Magnetization steps of spins 1/2 on a heptagonal prism

All 14 sites have spin s = 1/2. H = Σ J Sᵢ·Sⱼ over 21 bonds:
J = 2 on 1–8, 2–9, 3–10, 4–11, 5–12, 6–13, 7–14
J = 1 on 1–2, 1–7, 2–3, 3–4, 4–5, 5–6, 6–7, 8–9, 8–14, 9–10, 10–11, 11–12, 12–13, 13–14
Bound the lowest energy E(S) of each total spin. With M the total Sᶻ, which M are provably the ground state's in H − hM?

Bounds on E(S) are rounded outwards (lower ones down, upper ones up), and the largest ε is rounded up. Gaps, steps and percentages come from the printed numbers.

The polarized state has E(7) = 14×0.25 + 7×0.5 = 7. A magnon Σ uᵢS⁻ᵢ lowers this by ε if εuᵢ = Σⱼ J sⱼ(uᵢ − uⱼ). Here Σⱼ J sⱼ is 2 on every site, which leads to ε(ε − 2)(ε³ − (7/2)ε² + (7/2)ε − 7/8)²(ε³ − (19/2)ε² + (59/2)ε − 239/8)² = 0. The largest ε is the top root of ε³ − (19/2)ε² + (59/2)ε − 239/8, just under 3.901 (2-fold). Magnons are bosons whose hard cores and SᶻSᶻ repulsion (J > 0) only raise the energy, so E(7 − k) ≥ 7 − 3.901k, and ε is the saturation field.

For S = 3, split H − 2M into solvable pieces and their symmetry images, whose minima add up to a lower bound. S(A) sums the spins on the sites A, and a ⊗ b → c gives the sizes of two spins and of their sum. M′ is a piece's own M:
  S(1,9)·S(2,8) − M′ is least at 1 ⊗ 1 → 0: −2 − 1×0 = −2 [7 images]
Bonds in several pieces get their full J: 2×1 = 2 on 1–8 (and bonds equivalent by symmetry). The pieces' fields total 2×1 = 2 on every site. The sum is −7×2 = −14, so at M = S, E(S) ≥ −14 + 2S.

A moment bound minimizes ⟨H⟩ requiring only ⟨O†O⟩ ≥ 0 for spin polynomials O of a given degree (at degree 3, scalars and vectors on connected sites), and that S² acts as S(S+1) in the moments used. From degree 2 it also uses two facts about a sector's lowest state: ⟨[H, Sᵢ·Sⱼ×Sₖ]⟩ = 0, and ⟨[O, [H, O]]⟩ ≥ 0 for O = Σ c Sᵢ·Sⱼ. At S = 3 the sizes are 7 (<0.1 s), 145 (0.2 s) and 439 (0.5 s) moments. Certified bounds on E(S), with the pieces retuned for each S:
S | multiplets | magnons ≥ | pieces ≥ | degree 1 ≥ | degree 2 ≥ | degree 3 ≥ | trial ≤
6 | 13 | 3.099 | 3.000 | −8.258 | 3.099 | 3.099 | 3.100
5 | 77 | −0.802 | −1.000 | −11.601 | −0.895 | −0.749 | −0.597
4 | 273 | −4.703 | −5.000 | −14.388 | −4.330 | −4.149 | −3.882
3 | 637 | −8.604 | −8.000 | −16.617 | −7.206 | −6.966 | −6.623
2 | 1001 | −12.505 | −10.000 | −18.289 | −9.437 | −9.178 | −8.813
1 | 1001 | −16.406 | −12.000 | −19.403 | −11.061 | −10.782 | −10.549
0 | 429 | −20.307 | −14.000 | −19.961 | −12.035 | −12.027 | −12.026

Relative to the spectrum's width, about 7 + 12.026 = 19.026, the worst gaps to the trial energies are 44% for magnons (at S = 0), 10% for pieces (at S = 0), 60% for degree 1 (at S = 6), 3.3% for degree 2 (at S = 2) and 1.9% for degree 3 (at S = 2).

M = S is lowest wherever its trial energy − hS is below the lower bound − hS′ of every other spin S′. That proves these steps below saturation:
  M = 0 between h = 0 and −10.782 + 12.026 = 1.244
  M = 4 between h = −3.882 + 6.966 = 3.084 and −0.749 + 3.882 = 3.133
  M = 5 between h = −0.597 + 4.149 = 3.552 and 3.099 + 0.597 = 3.696
  M = 6 between h = 3.1 + 0.749 = 3.849 and 7 − 3.1 = 3.9
The widest of these, at M = 0, spans 32% of the saturation field. The table leaves M = 1, 2 and 3 undecided.